Two qubits with YY coupling, and one mode with bond coupling

With Pauli matrices X, Y, Z and an untruncated oscillator a, in units of a's quantum,
H = 1.5(Z₁ + Z₂) + 0.25Y₁Y₂ + a†a + 0.6Y₁Y₂(a + a†).
Bound the ground energy E from below, by sums of squares and by constraints on the ground state's moments.

Bounds are rounded outwards (lower ones down, upper ones up). Gaps and percentages come from the printed numbers, unless stated otherwise.

H is real and commutes with Z₁Z₂ and the relabelling (2 → 1, 1 → 2). A Ritz state with up to 6 quanta gives E ≤ −3.06665950, which is S ≈ 0.0563 below the uncoupled level at −3.0104. Dropping the square A†A with A = 0.6Y₁Y₂ + a leaves −0.36 + 1.5(Z₁ + Z₂) + 0.25Y₁Y₂, so E ≥ −3.3704, a gap of 5.4 S.

Any other squares A†A may be dropped too, if what remains acts on the qubits alone. Letting A combine a, a† and qubit operators of the same symmetry gives −3.06752, closing 99.7% of that gap. No single further pair of terms, a symmetrized Pauli operator times a lowering and a raising operator, gains much.

Pruned and rounded, such a certificate is H = R + Σ Qᵢⱼvᵢ†vⱼ, with Q positive semidefinite and given by its lower triangle:
v = (X₁X₂, i(X₁Y₂ + Y₁X₂), Y₁Y₂, Z₁Z₂, a, a†),
Q = [0.479; −0.301, 0.367; −0.117, 0.449, 0.83; −0.063, 0.063, 0.062, 0.014; 0.115, 0.127, 0.459, −0.024, 0.953; −0.115, 0.127, 0.141, 0.024, 0, 0.047].
Expanding reproduces H's terms with oscillators, here up to adjoints and relabelling:
Y₁Y₂a: 0.459 + 0.141 = 0.6
a†a: 0.953 + 0.047 = 1
X₁X₂a: 0.115 − 0.115 = 0
iX₁Y₂a: −0.127 + 0.127 = 0
Z₁Z₂a: −0.024 + 0.024 = 0
What remains is R = −2.104 + 0.124(X₁X₂ + Y₁Y₂) − 0.968Z₁Z₂, whose lowest eigenvalue gives E ≥ −3.072. This short version closes 98% of the first gap.

Allowing every A that is linear in the oscillator is the same as minimizing ⟨H⟩ over moments of degree 2 with all ⟨A†A⟩ ≥ 0, and gives −3.066692. An eigenstate also has ⟨[H, O]⟩ = 0, which that optimum violates. Of the most violated cases, these four gain most, with shares from unrounded bounds:
[H, Y₁Y₂a²] = −1.2a − 3i(X₁Y₂a² + Y₁X₂a²) − 2Y₁Y₂a² has the mean −8.0e-4. Imposed alone, it closes under 1% of what is left.
[H, X₁X₂a²] = 1.2Z₁Z₂a − 2X₁X₂a² + 3i(X₁Y₂a² + Y₁X₂a²) has the mean 8.0e-4. Imposed alone, it closes under 1% of what is left.
[H, X₁X₂a] = 0.6Z₁Z₂ − X₁X₂a + 3i(X₁Y₂a + Y₁X₂a) has the mean −4.4e-4. Imposed alone, it closes under 1% of what is left.
[H, Y₁Y₂a] = −0.6 − 3i(X₁Y₂a + Y₁X₂a) − Y₁Y₂a has the mean 4.4e-4. Imposed alone, it closes under 1% of what is left.
A ground state has ⟨O†[H, O]⟩ ≥ 0 as well, since O cannot lower its energy. One case limits the fourth moment:
O = a²: ⟨1.2Y₁Y₂a†²a + 2a†²a²⟩ ≤ 0.

In the table O runs over the products whose commutator fits the degree, and ⟨Oᵢ†[H, Oⱼ]⟩ is a positive matrix.
constraints | moments | lower bound | gap/S | time
degree 2: squares | 21 | −3.066692 | 5.8e-4 | 10 ms
and [H, O] | 21 | −3.066670 | 1.9e-4 | 10 ms
and O†[H, O] | 21 | −3.066670 | 1.9e-4 | 30 ms
degree 4: squares alone | 50 | −3.066692 | 5.8e-4 | 30 ms
and O†[H, O] for O = a² | 50 | −3.06665960 | 1.8e-6 | 30 ms
and [H, O] | 50 | −3.06665956 | 1.1e-6 | 30 ms
and O†[H, O] | 50 | −3.06665951* | 1.8e-7 | 70 ms
*Proved, but the solver was too inaccurate to tell whether these constraints give more.
Squares of degree 4 alone gain nothing, as their quartic terms cannot cancel. The solver's residuals are bounded with the ground state's ‖aᵏψ‖ ≤ 0.6ᵏ, which follows from taking those powers for O. Maximizing ⟨H⟩ under the last row's constraints gives E ≤ −3.0666595 with no trial state.

With ⟨H⟩ held below the Ritz bound, the sixth row encloses these moments of the equal mixture of ground states:
moment | first row's optimum (uncertified) | proved
⟨Z₁⟩ | −0.979 | [−0.9791, −0.9790]
⟨Y₁Y₂⟩ | −0.102 | [−0.1019, −0.1018]
⟨Y₁Y₂a⟩ | −0.099 | [−0.0990, −0.0989]
⟨a²⟩ | 0.060 | [0.0593, 0.0594]
⟨a†a⟩ | 0.015 | [0.0146, 0.0147]